Bounds from concavity in the Kondo–Hubbard model on the trimerized chain at n = 1

Spin-½ electrons move on an infinite one-dimensional lattice with sites A, B and C in each cell. Each site i also has a localized spin ½, labelled i′. Each cell's bonds, with the far end's cell offset in brackets, are of two types:
  α (in trimers): A–B, B–C, with t = 1
  β (between trimers): C–A(1), with t = 0.8
Each site has two bonds.

  H = −Σ_bonds t T_ij + Σ_sites [(U/2) q_i² + J_K S_i·S_i′],

with T_ij = Σ_σ (c†_iσ c_jσ + h.c.), q_i = n_i − 1 and S_i the spin at i. Here U = 8 and J_K = 4. There is n = 1 electron per site, and e is the ground-state energy per site. Let x = 0.8 be the hopping on the β bonds. What do energy bounds at other values of x prove about w = ⟨∂H/∂x⟩ per site, in any ground state at x = 0.8?

Bounds on e and w are rounded outwards (lower ones down, upper ones up). Gaps come from the printed numbers.

Here w = −(1/3)⟨T_ij on β bonds⟩, averaged over equivalent terms. The ground state at x = 0.8 is a trial state at any other x, so e(x) ≤ e(0.8) + (x − 0.8)w. A lower bound at a larger x therefore limits w from below, and one at a smaller x from above.

Lower bounds come from Anderson's argument. In a symmetry-averaged state equivalent terms have equal means, so one cell of H has the same mean as any cluster operator h with the same total coefficient for each type of term. That mean is at least the lowest level of h over all particle numbers. The equivalent sites are A ~ C. The coefficients are optimized on the sites B0 C0 A1, and then on A0 B0 C0 A1 B1, there with T_ij and S_i·S_j allowed on further pairs, in 6 s a point. Sites are named by position, so B1 is site B of cell 1. Upper bounds are from matrix-product states of bond dimension up to 43. The gap between the two is given relative to the energy that the upper bound gains over uncorrelated sites, filled at random so as to minimize just the on-site terms.

At x = 0.8, with sites numbered from 1 as listed, the coefficients on three sites round to
  h = −2 T_12 − 0.8 T_23 + 8 S_2·S_2′ + 4 S_1·S_1′ + 8 q_2² + 4 q_1².
With 0, 1, 2, … electrons the lowest levels are about 12.00, −2.44, −9.244, −9.245, −9.244, −2.44, 12.00. The proved minimum gives e ≥ −9.2451/3 = −3.0817.

At x = 1.6, the coefficients on three sites round to
  h = −2 T_12 − 1.6 T_23 + 8 S_2·S_2′ + 4 S_1·S_1′ + 8.01 q_2² − 0.01 q_3² + 4 q_1².
The levels are about 12.00, −2.58, −9.391, −9.394, −9.391, −2.58, 12.00. The proved minimum gives e ≥ −9.3945/3 = −3.1315.

The table's other lower bounds, including all those on 5 sites, come from separate certificates that are not shown. Unless stated otherwise, what follows uses the better lower bound in each row.
x | lower bound, 3 sites | lower bound, 5 sites | upper bound | uncorrelated sites | gap
0 | −3.0660 | −3.0488 | – | – | –
0.2 | −3.0670 | −3.0497 | – | – | –
0.4 | −3.0699 | −3.0526 | −3.0525 | −3.0000 | 0.19%
0.6 | −3.0748 | −3.0575 | – | – | –
0.8 | −3.0817 | −3.0643 | −3.0641 | −3.0000 | 0.31%
1.2 | −3.1020 | −3.0843 | – | – | –
1.6 | −3.1315 | −3.1134 | −3.1132 | −3.0000 | 0.18%
2.4 | −3.2232 | −3.2038 | – | – | –
3.2 | −3.3694 | −3.3476 | – | – | –

The chords from x = 0.8 are:
  to 0: w ≤ (−3.0641 + 3.0488)/0.8 ≤ −0.019
  to 0.2: w ≤ (−3.0641 + 3.0497)/0.6 ≤ −0.024
  to 0.4: w ≤ (−3.0641 + 3.0526)/0.4 ≤ −0.028
  to 0.6: w ≤ (−3.0641 + 3.0575)/0.2 ≤ −0.033
  to 1.2: w ≥ (−3.0843 + 3.0641)/0.4 ≥ −0.051
  to 1.6: w ≥ (−3.1134 + 3.0641)/0.8 ≥ −0.062
  to 2.4: w ≥ (−3.2038 + 3.0641)/1.6 ≥ −0.088
  to 3.2: w ≥ (−3.3476 + 3.0641)/2.4 ≥ −0.119
So −0.051 ≤ w ≤ −0.033, from x = 1.2 and 0.6. The trial state has −0.039 (uncertified). With three sites the range is −0.085 to 0.003.

At x = 0.4 the best chords go to 0.6 and 0.2: w ≥ (−3.0575 + 3.0525)/0.2 ≥ −0.025 and w ≤ (−3.0525 + 3.0497)/0.2 ≤ −0.014, against −0.019 in the trial state.
At x = 1.6 the best chords go to 2.4 and 1.2: w ≥ (−3.2038 + 3.1132)/0.8 ≥ −0.114 and w ≤ (−3.1132 + 3.0843)/0.4 ≤ −0.072, against −0.085 in the trial state.
Thus w falls by at least 0.047 from x = 0.4 to 1.6. Concavity also fills in the table: e(1) is at least the average of −3.0643 and −3.0843, so at least −3.0743, and at most −3.0641 + 0.2 × (−0.033) ≤ −3.0707.